Delsarte–Yudin bounds for 31 pure states on ℂP³ with the soft-core repulsion 1/(1 + (r/0.8)³)

N = 31 pure states of a system with 4 levels act as classical particles. Unit vectors x and y have the distance r = √(1 − |⟨x,y⟩|²). The energy E sums 1/(1 + (r/0.8)³) over all 465 pairs, and E₀ is its minimum. Particles may coincide.

Bounds, including those on the energy's second difference in N, are rounded outwards (lower ones down, upper ones up). Gaps and the slack on the trial come from the printed bounds.

Write 1/(1 + (r/0.8)³) as f(t), with t = |⟨x,y⟩|². The zonal polynomials of ℂP³ are P₁ = (4t − 1)/3, P₂ = (15t² − 10t + 1)/6, P₃ = (56t³ − 63t² + 18t − 1)/10, P₄ = (210t⁴ − 336t³ + 168t² − 28t + 1)/15, P₅ = (792t⁵ − 1650t⁴ + 1200t³ − 360t² + 40t − 1)/21, … By the addition theorem, each structure factor S_k = 1 + (2/31) Σ_pairs P_k(t) is a sum of squares. For h = Σ c_k P_k,
E = 480.5 c₀ − 15.5 h(1) + Σ_pairs (f − h) + 15.5 Σ_(k≥1) c_k S_k,
so E₀ ≥ 480.5 c₀ − 15.5 h(1) if h ≤ f and c₁, c₂, … ≥ 0. Numerically f = 0.456 + 0.432 P₁ + 0.172 P₂ + 0.0104 P₃ − 0.0298 P₄ − 0.0223 P₅ − 0.0102 P₆ + … The negative P₄ term rules out h = f.

Linear programs find h, and interval arithmetic proves h ≤ f. The dual optimum (uncertified) gives a particle w partners at each contact point t, and its first negative S_k shows the least degree worth trying next.
degree | t (w) with w ≥ 0.01 | f(t) | lower bound | next S_k ≤ −0.002 (k ≤ 14) | seconds
1 | 0.225 (30) | 0.429 | 199.35 | S₂ = −1.5 | 0.04
2 | 0 (4.6), 0.249 (24.8), 1 (0.55) | 0.339, 0.44, 1 | 202.375 | – | 0.03

The best of 300 descents puts the particles on 30 sites, to within r = 0.02: 1 site holding 2 and 29 sites holding 1. Between sites t runs from 0 to 0.484. Its S_k start 5.8×10⁻⁵, 0.017, 0.90, 1.8, 0.50, 1.2. Its verified energy gives 202.375 ≤ E₀ ≤ 202.573. Random positions average 212.164, so the correlation energy (the amount that the upper bound saves) is 9.591. Relative to the correlation energy, the gap is 34% at degree 1 and 2.1% at 2.

A short certificate is exactly
h = 0.45339 + 0.4118 P₁ + 0.1348 P₂,
with h ≤ f proved on 18 subintervals. It has h(1) = 0.99999 against f(1) = 1, so E₀ ≥ 202.354. Its slack on the trial is 0.219. From unrounded values, the S_k supply 16.8% of that, including S₂ (16.6%). The table shares out the rest, assigning the trial's pairs to the nearest local minimum of f − h.
t | P₁, P₂ | f | h | pairs | share of slack
0 | −0.333, 0.167 | 0.33862 | 0.33859 | 122 | 8.3%
0.249 | −0.001, −0.093 | 0.44031 | 0.44026 | 342 | 74.9%
1 | 1, 1 | 1.00000 | 0.99999 | 1 | under 0.1%

The same h gives E₀ ≥ 0.226695N² − 0.499995N for every N.
N | lower | trial's sites × occupancy | upper
29 | 176.150 | 29×1 | 176.325
30 | 189.025 | 1×2 + 28×1 | 189.231
31 | 202.354 | 1×2 + 29×1 | 202.573
32 | 216.135 | 32×1 | 216.376
33 | 230.371 | 33×1 | 230.630
With the best bounds for 31, this puts E₀(32) − 2E₀(31) + E₀(30) between 0.01 and 0.86.

Must particles come close? If all pairs have r ≥ r₀, h ≤ f is only needed there, and degree 14 gives E ≥ 202.456 for r₀ = 0.4, E ≥ 202.456 for r₀ = 0.5 and E ≥ 202.456 for r₀ = 0.6. The upper bound isn't exceeded, so this decides nothing.